Boundary terms in a cluster bound for the Kondo lattice model on a chain with four-rings and three sites per cell at n = 1

Spin-½ electrons move on an infinite one-dimensional lattice with sites A, B and C in each cell. Each site i also has a localized spin ½, labelled i′. Each cell's bonds, with the far end's cell offset in brackets, are of three types:
  α: A–B
  β: A–C, B–C(1)
  γ: A–A(1), B–B(1)
Coordination numbers are 4 for A and B, and 2 for C.

  H = −Σ_bonds t T_ij + Σ_sites J_K S_i·S_i′,

with T_ij = Σ_σ (c†_iσ c_jσ + h.c.) and S_i the spin at i. Here t = 1 and J_K = 3. There is n = 1 electron per site, and e is the ground-state energy per site.

Take the clusters I = A0 B0 C0 and II = A0 B0 A1, with sites numbered 1 to 3 in that order. Sites are named by position, so B1 is site B of cell 1. Which equalities between the means of equivalent operators raise their lower bound on e most, starting from equal weights?

Bounds are rounded outwards (lower ones down, upper ones up). Gaps and percentages come from the printed numbers.

Averaging a ground state over the lattice's symmetries keeps its energy and gives equivalent terms equal means. The equivalent sites are A ~ B. So if a cluster operator h has the same total coefficient, for each type of term, as one cell of H, then 3e = ⟨h⟩, which is at least the lowest level λ of h over all sectors of particle number and Sᶻ. Particle–hole symmetry makes a chemical potential unnecessary. A cluster's means refer to the lowest state of h, or to a mixture if there are several. Cluster I has the bonds α 12, β 13. Cluster II has the bonds α 12, γ 13. Equal weights on all their symmetric copies give
  h on I = −0.5 T_12 − 2 T_13 + 1.2(S_1·S_1′ + S_2·S_2′) + 3 S_3·S_3′,
  h on II = −0.5 T_12 − 2 T_13 + 1.2(S_1·S_1′ + S_2·S_2′ + S_3·S_3′),
and, adding the two λ, e ≥ −3.6182. The largest sector has 56 states. Some of the means that should agree are (uncertified)
  S_1·S_1′ in I −0.371, S_2·S_2′ in I −0.718, S_1·S_1′ in II −0.173, S_2·S_2′ in II −0.729, S_3·S_3′ in II −0.180;
  T_12 in I 0.399, T_12 in II 0.337.

Upper bounds come from trial states. Uncorrelated sites, filled at random so as to minimize just the on-site terms, have energy −2.25. A Fermi sea among frozen local spins (hardly any net spin) gives e ≤ −1.7193. Matrix-product states of bond dimension 16, 40 and 100 give e ≤ −2.5681, −2.6071 and −2.6130. A gap is the distance from a lower bound to −2.6130, relative to the energy −2.25 + 2.6130 = 0.3630 gained over the uncorrelated sites.

If operators F and G are equivalent in the lattice, a multiple of F − G may be added to h, and the best one forces ⟨F⟩ = ⟨G⟩. We write q_i = n_i − 1, X_ij = Σ_σ (c†_iσ c_jσ + h.c.)(n_i,−σ − ½) and S_ij = ½ c†_i σ c_j + h.c. (σ being the Pauli matrices). For the five types of operator whose means disagree most, among simple ones on up to three orbitals, imposing just the most violated relation gives
  S_1·S_1′ in II − S_2·S_2′ in II, with mean 0.556: e ≥ −3.4243;
  q_1² in II − q_2² in II, with mean 0.424: e ≥ −3.4992;
  q_2² S_1·S_1′ in I − q_1² S_2·S_2′ in II, with mean 0.329: e ≥ −3.4381;
  q_2² S_3·S_3′ in II − q_3² S_2·S_2′ in II, with mean 0.321: e ≥ −3.4721;
  S_2′·S_23 in II − S_3′·S_23 in II, with mean 0.210: e ≥ −3.6100.
Each step below makes such trials and keeps the best, reoptimizing all coefficients. An arrow is a translation, and ~ another symmetry.
step | F | G | their sites | ⟨F⟩, ⟨G⟩ before | both after | lower bound | its rise as a share of the starting gap
1 | S_1·S_1′ in II | S_2·S_2′ in II | A0 ~ B0 | −0.173, −0.729 | −0.296 | −3.4243 | 19%
2 | S_1·S_1′ in II | S_2·S_2′ in I | A0 ~ B0 | −0.296, −0.718 | −0.432 | −3.3022 | 12%
3 | T_12 in I | T_12 in II | A0 B0 → A0 B0 | 0.899, 0.356 | 0.496 | −3.2870 | 1.5%
4 | S_1′·S_2 in I | S_1·S_2′ in II | A0 B0 ~ A0 B0 | 0.119, 0.024 | 0.033 | −3.2843 | 0.3%
5 | X_23 in II | X_32 in II | B0 A1 ~ A1 B0 | 0.127, 0.038 | 0.031 | −3.2834 | 0.1%
6 | S_1·S_1′ in I | S_3·S_3′ in II | A0 → A1 | −0.363, −0.445 | −0.401 | −3.2787 | 0.5%
7 | S_1′·S_2 in II | S_1·S_2′ in I | A0 B0 ~ A0 B0 | 0.057, 0.018 | 0.029 | −3.2781 | 0.1%
8 | S_2′·S_23 in II | S_3′·S_23 in II | B0 A1 ~ A1 B0 | 0.121, −0.013 | 0.062 | −3.2762 | 0.2%
9 | S_1·S_1′ in II | S_1·S_1′ in I | A0 → A0 | −0.387, −0.405 | −0.395 | −3.2740 | 0.2%

Steps 4, 5, 7 and 8 bring in operators that h did not contain. Rounded to three decimals, the final certificate adds to h
  1.164(S_1·S_1′ in II − S_2·S_2′ in II) + 1.206(S_1·S_1′ in II − S_2·S_2′ in I) + 0.149(T_12 in I − T_12 in II) + 0.106(S_1′·S_2 in I − S_1·S_2′ in II) + 0.017(X_23 in II − X_32 in II) + 0.867(S_1·S_1′ in I − S_3·S_3′ in II) + 0.198(S_1′·S_2 in II − S_1·S_2′ in I) + 0.066(S_2′·S_23 in II − S_3′·S_23 in II) + 0.582(S_1·S_1′ in II − S_1·S_1′ in I).
With 0, 1, 2, … electrons the lowest levels are about 0.00, −3.50, −4.874, −4.874, −4.874, −3.50, 0.00 on I; 0.00, −4.18, −4.948, −4.948, −4.948, −4.18, 0.00 on II. The proved minima give e ≥ [−4.8741 − 4.9481]/3 ≥ −3.2741. A separate certificate, not shown, has less rounded coefficients, and its own minima over all particle numbers give −3.2740.

Optimizing the weights of H's terms imposes 5 relations and gives −3.2803. Whole families (on any orbitals, primed or not), with P_ij = c†_i↑ c†_i↓ c_j↓ c_j↑ + h.c. and Y_ij = Σ_σ (c†_iσ c_jσ + h.c.)(n_i,−σ − n_j,−σ)², add to that:
family | more relations | lower bound | share of that gap closed
+ q_k² S_i·S_j | 12 | −3.2763 | 0.6%
+ S_i·S_j | 6 | −3.2767 | 0.5%
+ S_k·S_ij | 1 | −3.2787 | 0.2%
+ q_i² | 4 | −3.2789 | 0.2%
+ Y_ij | 1 | −3.2794 | 0.1%
+ P_ij | 1 | −3.2795 | 0.1%
+ X_ij | 1 | −3.2796 | 0.1%
+ q_i q_j | 1 | −3.2797 | 0.1%
+ the families on up to two orbitals together | 15 | −3.2740 | 0.9%
+ the families on up to three orbitals together | 28 | −3.2722 | 1.2%
The single families' largest mismatches at the optimized weights are q_2² S_1·S_1′ in I 0.002 against q_1² S_2·S_2′ in II −0.122; S_1′·S_2 in I 0.096 against S_1·S_2′ in II 0.015; S_2′·S_23 in II 0.170 against S_3′·S_23 in II −0.051; q_1² in I 0.325 against q_2² in I 0.049; Y_12 in I 0.367 against Y_12 in II 0.307; P_12 in I 0.038 against P_12 in II 0.030; X_23 in II 0.180 against X_32 in II 0.001; q_1 q_2 in II −0.030 against q_1 q_2 in I −0.038.
The family q_i² q_j², with one relation, gains next to nothing alone and has no row. The last row took 0.3 s from a warm start, and the nine chosen relations reach 99.5% of its gain over their starting point.

The gap 0.6592 of the best bound splits among the terms of H by the difference of their uncertified means:
term | coefficient per site | mean in the bound | in the best trial state | part of the gap
S_i·S_i′ on A and B | 2 | −0.3964 | −0.6177 | −0.443
S_i·S_i′ on C | 1 | −0.4263 | −0.6777 | −0.251
T_ij on α bonds | −1/3 | 0.4130 | 0.3932 | 0.007
T_ij on β bonds | −2/3 | 1.4296 | 0.4347 | 0.663
T_ij on γ bonds | −2/3 | 1.4435 | 0.4187 | 0.683

Result: −3.2722 ≤ e ≤ −2.6130, a gap of 182%. The lower bound comes from adding the families on up to three orbitals together, by a separate certificate that is not shown.